Testing ten moments of five fermion modes

The c are fermion operators, and n = c†c. Does any state have these means?
  (a) ⟨n₁⟩ = 0.24, ⟨n₂⟩ = 0.88, ⟨n₃⟩ = 0.16, ⟨n₁n₅⟩ = 0.08, ⟨n₂n₃⟩ = 0.08, ⟨n₃n₄⟩ = 0.08, ⟨c†₂c₃⟩ = −0.16, ⟨n₃c†₁c₅⟩ = 0, ⟨c†₁c†₃c₅c₂⟩ = 0, ⟨c†₁c†₄c₅c₃⟩ = 0.08
  (b) ⟨n₁⟩ = 0.5, ⟨n₂⟩ = 0.5, ⟨n₃⟩ = 0.7, ⟨n₁n₅⟩ = 0, ⟨n₂n₃⟩ = 0.1, ⟨n₃n₄⟩ = 0.2, ⟨c†₂c₃⟩ = −0.2, ⟨n₃c†₁c₅⟩ = −0.3, ⟨c†₁c†₃c₅c₂⟩ = 0.3, ⟨c†₁c†₄c₅c₃⟩ = 0
  (c) ⟨n₁⟩ = 0.56, ⟨n₂⟩ = 0.76, ⟨n₃⟩ = 0.68, ⟨n₁n₅⟩ = 0.04, ⟨n₂n₃⟩ = 0.36, ⟨n₃n₄⟩ = 0.42, ⟨c†₂c₃⟩ = 0.02, ⟨n₃c†₁c₅⟩ = 0.08, ⟨c†₁c†₃c₅c₂⟩ = 0.38, ⟨c†₁c†₄c₅c₃⟩ = −0.24
  (d) ⟨n₁⟩ = 0.8, ⟨n₂⟩ = 0.4, ⟨n₃⟩ = 0.6, ⟨n₁n₅⟩ = 0.6, ⟨n₂n₃⟩ = 0.2, ⟨n₃n₄⟩ = 0, ⟨c†₂c₃⟩ = 0.2, ⟨n₃c†₁c₅⟩ = −0.1, ⟨c†₁c†₃c₅c₂⟩ = 0.2, ⟨c†₁c†₄c₅c₃⟩ = 0.1

(a) For A = x₁·c†₃c₂ + x₂·n₃ + x₃·c†₄c₃ + x₄·c†₅c₁ with real x, every state has ⟨A†A⟩ = xᵀMx ≥ 0 (the G condition). Here Mᵢⱼ is the real part of ⟨Oᵢ†Oⱼ⟩, for the operators O in A. The given means are real, so the adjoint of each operator has the same mean:
  M₁₁ = ⟨n₂⟩ − ⟨n₂n₃⟩; M₁₂ = ⟨c†₂c₃⟩; M₁₃ = 0; M₁₄ = −⟨c†₁c†₃c₅c₂⟩
  M₂₂ = ⟨n₃⟩; M₂₃ = 0; M₂₄ = ⟨n₃c†₁c₅⟩
  M₃₃ = ⟨n₃⟩ − ⟨n₃n₄⟩; M₃₄ = −⟨c†₁c†₄c₅c₃⟩
  M₄₄ = ⟨n₁⟩ − ⟨n₁n₅⟩
With the given numbers, M = [[0.8, −0.16, 0, 0], [−0.16, 0.16, 0, 0], [0, 0, 0.08, −0.08], [0, 0, −0.08, 0.16]]. No principal 2 × 2 minor is negative. Completing squares,
  25xᵀMx = 4(−x₁ + x₂)² + 16x₁² + 2(x₃ − x₄)² + 2x₄².

No square has a negative coefficient, which proves nothing by itself. But the means are those of 2|11010⟩ + |10101⟩ + |10011⟩ − |01110⟩ − |01101⟩ + 4|01011⟩ − |00111⟩ (created in the order of the modes), of squared norm 25.

(b) With the given numbers, M = [[0.4, −0.2, 0, −0.3], [−0.2, 0.7, 0, −0.3], [0, 0, 0.5, 0], [−0.3, −0.3, 0, 0.5]]. Completing squares,
  10xᵀMx = 5x₃² + (1/4)(4x₁ − 2x₂ − 3x₄)² + (3/8)(4x₂ − 3x₄)² − (5/8)x₄².

The squared forms are independent, so a negative coefficient makes xᵀMx negative for some x, and no state has these means. For example, A = n₃ + 2c†₃c₂ + 2c†₅c₁ demands 4⟨n₁⟩ + 4⟨n₂⟩ + ⟨n₃⟩ + 4⟨c†₂c₃⟩ − 4⟨n₁n₅⟩ − 4⟨n₂n₃⟩ + 4⟨n₃c†₁c₅⟩ − 8⟨c†₁c†₃c₅c₂⟩ ≥ 0, but 4·0.5 + 4·0.5 + 0.7 + 4·(−0.2) − 4·0.1 + 4·(−0.3) − 8·0.3 = −0.1.

(c) With the given numbers, M = [[0.4, 0.02, 0, −0.38], [0.02, 0.68, 0, 0.08], [0, 0, 0.26, 0.24], [−0.38, 0.08, 0.24, 0.52]]. Completing squares,
  50xᵀMx = (1/13)(13x₃ + 12x₄)² + (1/20)(20x₁ + x₂ − 19x₄)² + (1/13580)(679x₂ + 99x₄)² − (33972/8827)x₄².

No state has these means: A = c†₃c₂ − c†₄c₃ + c†₅c₁ demands ⟨n₁⟩ + ⟨n₂⟩ + ⟨n₃⟩ − ⟨n₁n₅⟩ − ⟨n₂n₃⟩ − ⟨n₃n₄⟩ − 2⟨c†₁c†₃c₅c₂⟩ + 2⟨c†₁c†₄c₅c₃⟩ ≥ 0, but 0.56 + 0.76 + 0.68 − 0.04 − 0.36 − 0.42 − 2·0.38 + 2·(−0.24) = −0.06.

(d) With the given numbers, M = [[0.2, 0.2, 0, −0.2], [0.2, 0.6, 0, −0.1], [0, 0, 0.6, −0.1], [−0.2, −0.1, −0.1, 0.2]]. Completing squares,
  10xᵀMx = (1/6)(6x₃ − x₄)² + 2(x₁ + x₂ − x₄)² + (1/4)(4x₂ + x₄)² − (5/12)x₄².

No state has these means: A = −n₃ + 4c†₃c₂ + c†₄c₃ + 3c†₅c₁ demands 9⟨n₁⟩ + 16⟨n₂⟩ + 2⟨n₃⟩ − 8⟨c†₂c₃⟩ − 9⟨n₁n₅⟩ − 16⟨n₂n₃⟩ − ⟨n₃n₄⟩ − 6⟨n₃c†₁c₅⟩ − 24⟨c†₁c†₃c₅c₂⟩ − 6⟨c†₁c†₄c₅c₃⟩ ≥ 0, but 9·0.8 + 16·0.4 + 2·0.6 − 8·0.2 − 9·0.6 − 16·0.2 − 6·(−0.1) − 24·0.2 − 6·0.1 = −0.2.